Symmetry sectors of the Hubbard model on a square

The bonds ⟨ij⟩ are 1–2, 1–4, 2–3, 3–4. N electrons hop with amplitude −t, and a doubly occupied site costs U. Enclose the lowest eigenvalue E₀, and find its symmetry, for
  (a) N = 6; t = 3; U = 4
  (b) N = 6; t = 1; U = 1

Bounds are rounded outwards (lower ones down, upper ones up).

(a) Label an empty site 0 and a full one 2, and order the creation operators by site, ↑ before ↓. A symmetry relabels them, and reordering gives a sign. Take Sᶻ = 0, which every multiplet has. Split the 16 states by their signs under the site swap (1 2)(3 4), the site swap (1 3)(2 4) and ↑ ↔ ↓. In a sector, the amplitudes of a few configurations fix the rest, and each row below gives Hψ at one of them. Sector (+ + +) is empty.

Sector (+ + −), on 2220, 22↑↓, 2↑2↓, 2↑↓2: [[12, −6, 0, −6], [−6, 8, 6, 0], [0, 6, 8, 6], [−6, 0, 6, 8]]. Its characteristic polynomial is x⁴ − 36x³ + 336x² − 224x − 5376 = (x − 8)(x³ − 28x² + 112x + 672). At x = −3.19 − u, x³ − 28x² + 112x + 672 is −(u³ + 37.57u² + 321.1683u + 2.67…), which has no zero for u ≥ 0, and at x = −3.18 it has the other sign, about 0.54. The factor x − 8 vanishes at 8. So the lowest root lies between −3.19 and −3.18.

Sector (+ − +), on 2↑2↓, 2↑↓2: [[8, 6], [6, 8]]. Each diagonal entry, less the sizes of the rest of its row, gives the start of a Gershgorin disc: 2, 2. So no level is below 2.

Sector (+ − −), on 2220, 22↑↓: [[12, −6], [−6, 8]]. Gershgorin's discs start at 6, 2. So no level is below 2.

Sector (− + +), on 22↑↓, 2↑↓2: [[8, 0], [0, 8]]. Gershgorin's discs start at 8, 8. So no level is below 8.

Sector (− + −), on 2220, 2↑2↓: [[12, 0], [0, 8]]. Gershgorin's discs start at 12, 8. So no level is below 8.

Sector (− − +), on 22↑↓, 2↑2↓: [[8, 6], [6, 8]]. Gershgorin's discs start at 2, 2. So no level is below 2.

Sector (− − −), on 2220, 2↑↓2: [[12, 6], [6, 8]]. Gershgorin's discs start at 6, 2. So no level is below 2.

So −3.19 ≤ E₀ ≤ −3.18, in sector (+ + −). Every level of the other sectors is at least 5.18 higher. Under ↑ ↔ ↓, total spin S has the sign (−1)^(N/2 − S), and only S = 0 and 1 occur. The spin is 0.

(b) Split the 16 states by their signs under the site swap (1 2)(3 4), the site swap (1 3)(2 4) and ↑ ↔ ↓. Sector (+ + +) is empty.

Sector (+ + −), on 2220, 22↑↓, 2↑2↓, 2↑↓2: [[3, −2, 0, −2], [−2, 2, 2, 0], [0, 2, 2, 2], [−2, 0, 2, 2]]. Its polynomial is x⁴ − 9x³ + 14x² + 28x − 56 = (x − 2)(x³ − 7x² + 28). At x = −1.79 − u, x³ − 7x² + 28 is −(u³ + 12.37u² + 34.6723u + 0.164…), and at x = −1.78 it is about 0.18. The factor x − 2 vanishes at 2. So the lowest root lies between −1.79 and −1.78.

Sector (+ − +), on 2↑2↓, 2↑↓2: [[2, 2], [2, 2]]. Gershgorin's discs start at 0, 0. So no level is below 0.

Sector (+ − −), on 2220, 22↑↓: [[3, −2], [−2, 2]]. Gershgorin's discs start at 1, 0. So no level is below 0.

Sector (− + +), on 22↑↓, 2↑↓2: [[2, 0], [0, 2]]. Gershgorin's discs start at 2, 2. So no level is below 2.

Sector (− + −), on 2220, 2↑2↓: [[3, 0], [0, 2]]. Gershgorin's discs start at 3, 2. So no level is below 2.

Sector (− − +), on 22↑↓, 2↑2↓: [[2, 2], [2, 2]]. Gershgorin's discs start at 0, 0. So no level is below 0.

Sector (− − −), on 2220, 2↑↓2: [[3, 2], [2, 2]]. Gershgorin's discs start at 1, 0. So no level is below 0.

So −1.79 ≤ E₀ ≤ −1.78, in sector (+ + −). Every level of the other sectors is at least 1.78 higher. The spin is 0.